Bounds on ground-state correlations in the spinless t–V model on a chain with four-rings and four sites per cell at n = 1/4

Spinless fermions move on an infinite one-dimensional lattice with sites A, B, C and D in each cell. Each cell's bonds, with the far end's cell offset in brackets, are of four types:
  α: A–C, B–C
  β: C–D
  γ: A–B(1)
  δ: C–C(1)
Coordination numbers are 2 for A and B, 5 for C, and 1 for D.

  H = Σ_bonds [−t T_ij + V n_i n_j],

with T_ij = c†_i c_j + h.c. and n_i = c†_i c_i. Here t = 1 and V = −1. There are n = 1/4 fermions per site, or 1 per cell, and e is the ground-state energy per site. What can be proved about ⟨n(C0) n(C1)⟩ and ⟨n(C0)⟩ and about other local means, in any ground state averaged over the translations and point symmetries of H? Sites are named by position, so B1 is site B of cell 1.

Bounds and proved ranges are rounded outwards (lower ends down, upper ends up). Percentages and ratios come from the printed numbers.

The state's expectation values (moments) have the given density, and obey four more kinds of constraint. Minimizing and maximizing a mean over all symmetric moments that do so is a semidefinite program, whose dual certifies the range.

Positivity: ⟨O†O⟩ ≥ 0 for every O on one bond, and for all linear combinations of the following. Operators are taken from windows: those of radius 0 to 4, counted in bonds, around the site D0 hold 1, 2, 6, 14 and 22 sites. The largest supplies c_i. That of radius 3 supplies n_i; c†_i c_j; c_i c_j; ñ_i c_j. Here a pair i, j is a bond; ñ_i = n_i − ½. Adjoints are included. Positivity is also imposed for all O on the sites A0 C0 D0 B1 C1 D1. These involve 640 moments and give e ≥ −0.59405.

Energy: a ground state lies below every trial state. Uncorrelated sites, filled at random, have energy −5/64. A Hartree–Fock state with about equal densities on equivalent sites gives e ≤ −0.57819. Matrix-product states of bond dimension 16 and 40 give e ≤ −0.58390 and −0.58394. So the moments' energy is held below −0.58394.

Stationarity: ⟨[H, O]⟩ = 0 for every number-conserving O. A search among O of low degree gave 23 independent equations with no new moments, raising the bound to −0.59312. Examples follow.
O = c†_i c_j − h.c., with i = C1, j = A1, gives after merging equivalent terms
  −2⟨n(A1)⟩ + 2⟨n(C1)⟩ − ⟨T(A1,B1)⟩ − ⟨T(A1,D1)⟩ − ⟨T(C0,A1)⟩ − ⟨n(A1) T(B1,C1)⟩ − ⟨n(D1) T(A1,C1)⟩ + ⟨n(B2) T(A1,C1)⟩ − ⟨n(C2) T(A1,C1)⟩ − ⟨n(C0) T(A1,C1)⟩ = 0.
From the best trial state's unrounded means these terms are about −0.42, 1.01, −0.03, −0.18, 0.07, −0.09, −0.001, 0.07, −0.19 and −0.24, which cancel to two decimals. Without stationarity, the moments found at the lowest and highest ⟨n(C0) n(C1)⟩ make it −0.24 and 0.25.
O = c†_i c_j − h.c., with i = D0, j = C0, gives after merging equivalent terms
  −2⟨n(C0)⟩ + 2⟨n(D0)⟩ + 2⟨T(A0,D0)⟩ + 2⟨T(D0,C1)⟩ + 2⟨n(A0) T(C0,D0)⟩ + 2⟨n(C1) T(C0,D0)⟩ = 0.
From the best trial state's unrounded means these terms are about −1.01, 0.14, 0.36, 0.09, 0.08 and 0.34, which cancel to two decimals. Without stationarity, the moments found at the lowest and highest ⟨n(C0) n(C1)⟩ make it 0.22 and −0.19.

Stability: the state is a ground state of H − μN for some chemical potential μ, so ⟨O†[H − μN, O]⟩ ≥ 0. This is imposed for linear combinations of one-site operators from the window of radius 3. Since μ is unknown, they have to conserve N. For Hermitian O it is the sum rule ⟨[O, [H, O]]⟩ ≥ 0:
  O = n(C0) gives 2⟨T(A0,C0)⟩ + ⟨T(C0,D0)⟩ + 2⟨T(C0,C1)⟩ ≥ 0.

The table has the proved ranges as constraints are added, and then as some are weakened again.
constraints | ⟨n(C0) n(C1)⟩ | ⟨n(C0)⟩ | seconds
single bonds and energy | 0.000 to 0.798 | 0.170 to 0.853 | 0.1
positivity and energy | 0.143 to 0.382 | 0.393 to 0.610 | 3
+ stationarity | 0.173 to 0.334 | 0.448 to 0.559 | 3
+ stability | 0.173 to 0.334 | 0.448 to 0.559 | 2
all four, with the mean-field ceiling −0.57819 | 0.148 to 0.355 | 0.432 to 0.573 | 3
no energy ceiling | 0.000 to 0.535 | 0.006 to 0.666 | 2
no energy ceiling and no stability | 0.000 to 0.545 | 0.004 to 0.666 | 2
For ⟨n(C0) n(C1)⟩, stationarity narrows the range by 33%. With no ceiling it is 3.3 times as wide. For ⟨n(C0)⟩, stationarity narrows the range by 49%. With no ceiling it is 5.9 times as wide.

With all constraints, the proved ranges are these, beside uncertified values.
mean | bonds apart | proved range | best trial state | mean field
⟨n(C0)⟩ | 0 | 0.448 to 0.559 | 0.504 | 0.505
⟨n(D0)⟩ | 0 | 0.042 to 0.119 | 0.072 | 0.073
⟨n(A0)⟩ | 0 | 0.173 to 0.252 | 0.212 | 0.211
⟨T(C0,C1)⟩ | 1 | 0.237 to 0.414 | 0.332 | 0.335
⟨T(A0,B1)⟩ | 1 | 0.219 to 0.450 | 0.336 | 0.348
⟨T(C0,D0)⟩ | 1 | 0.275 to 0.418 | 0.356 | 0.361
⟨T(A0,C0)⟩ | 1 | 0.360 to 0.503 | 0.455 | 0.457
⟨T(B0,C1)⟩ | 2 | −0.169 to 0.103 | −0.074 | −0.081
⟨T(A0,C1)⟩ | 2 | 0.151 to 0.258 | 0.228 | 0.240
⟨n(C0) n(C1)⟩ | 1 | 0.173 to 0.334 | 0.240 | 0.227
⟨n(C0) n(D0)⟩ | 1 | 0.000 to 0.044 | 0.005 | 0.004
⟨n(A0) n(B1)⟩ | 1 | 0.012 to 0.072 | 0.028 | 0.014
⟨n(A0) n(C0)⟩ | 1 | 0.039 to 0.131 | 0.064 | 0.054
⟨n(A0) n(B0)⟩ | 2 | 0.000 to 0.120 | 0.037 | 0.044
⟨n(C0) n(C2)⟩ | 2 | 0.144 to 0.362 | 0.249 | 0.254
⟨n(A0) n(C1)⟩ | 2 | 0.066 to 0.135 | 0.088 | 0.092

The ranges prove, for instance, ⟨n(C0)⟩ > ⟨n(D0)⟩, ⟨n(C0)⟩ > ⟨n(A0)⟩, ⟨n(A0)⟩ > ⟨n(D0)⟩ and ⟨n(C0) n(C1)⟩ > ⟨n(C0) n(D0)⟩. They exclude none of the mean-field values. The energy itself is known to 1.8% of the 0.50582 gained over the uncorrelated sites: −0.59312 ≤ e ≤ −0.58394.